A one-dimensional cluster A₃B with contact forces

The real line holds three bosons A of mass 9 and one particle B of mass 4. H = Σpᵢ²/2mᵢ + Σgᵢⱼδ(xᵢ − xⱼ) over six pairs (ħ = 1), where g(AA) = −3 and g(AB) = −4. Is A₃B stable, and where is the bottom E of its spectrum?

Decimal bounds, including those on the margin of stability, are rounded outwards (lower ones down, upper ones up). Percentages come from the printed bounds.

A pair of reduced mass μ has the cusp exp(−κ|x|), with κ = −μg: κ(AA) = 3 × 9/2 = 27/2 and κ(AB) = 4 × 36/13 = 144/13. So A₂ is bound at −½ × 27/2 × 3 = −81/4 and AB is bound at −½ × 144/13 × 4 = −288/13.

Hall–Post: the internal kinetic energy is the sum of the pairs' relative ones with weights (mᵢ + mⱼ)/31, and each weight divides that pair's energy. That gives E ≥ −3 × (81/4)/(18/31) − 3 × (288/13)/(13/31) = −355725/1352 ≥ −263.1103.

Barta: E is at least the least Hψ/ψ of any positive ψ. The product ψ of the six cusps cancels every δ, and decays in each gap at the rate a = Σκ of the pairs spanning it. With vᵢ = −∂ᵢ ln ψ/mᵢ, the two orderings up to reflection have
ordering | a | v | Hψ/ψ = −Σ½mv² | probability
AAAB | 495/13, 639/13, 432/13 | −55/13, −16/13, 23/13, 108/13 | −27225/338 − 1152/169 − 4761/338 − 23328/169 = −40473/169 | 55/103
AABA | 495/13, 639/13, 495/13 | −55/13, −16/13, 36/13, 55/13 | −27225/338 − 1152/169 − 2592/169 − 27225/338 = −30969/169 | 48/103
The least value, in AAAB, proves E ≥ −40473/169 ≥ −239.4853. The probabilities go as 1/Πa, and averaging gives E ≤ −285579/1339 ≤ −213.2778.

The v need not be a gradient. Squaring ∂ᵢ + mᵢvᵢ proves E ≥ −max Σ½mv² whenever the separation speeds of two neighbours, before and after their exchange, add up to at least −2g: 6 for AA and 8 for AB. The optimum rounds to this, with v reversed and negated in mirror images.
ordering | v | Σ½mv²
AAAB | −4.13, −1.13, 1.87, 7.63 | 214.67195
AABA | −4.46, −1.46, 2.54, 4.78 | 214.8254
In AAAB, for instance, AA has 2 × 3 = 6 and AB has 5.76 + 2.24 = 8 with AABA. Hence E ≥ −214.8254.

For an upper bound, let the rate in a gap depend freely on the two groups that it separates: a = 39.3 for A–A₂B, 31.2 for B–A₃ and 49.6 for A₂–AB.
ordering | probability | v | Σ½mv² | contacts Σga
AAAB | 0.5574 | −131/30, −103/90, 92/45, 7.8 | 232.2 | −117.9 − 148.8 − 124.8 = −391.5
AABA | 0.4426 | −131/30, −103/90, 2.575, 131/30 | 190.8 | −117.9 − 198.4 − 157.2 = −473.5
The unrounded entries give E ≤ −213.9333, and sums of 3, 8 and 24 such functions, with identical particles told apart and then symmetrized, give −214.0899, −214.1745 and −214.1913 (0.61 s).

Against E ≤ −214.1913, relative gaps are 23% for Hall–Post, 12% for Barta and 0.25% for the unrounded v, whose bound is −214.7356 (7 ms). Uncertified, the optimum's multipliers (and the trial state) give probability 0.585 (0.566) to AAAB and 0.415 (0.434) to AABA, while ⟨δ⟩ is 22.03 (22.22) for AA and 19.27 (19.02) for AB.

The same bound on the fragments gives thresholds of at least −87.0615 for A + A₂B, −81 for B + A₃ and −2205/52 for A₂ + AB. So A₃B is stable, by at least 127.1298, or about 59% of |E|.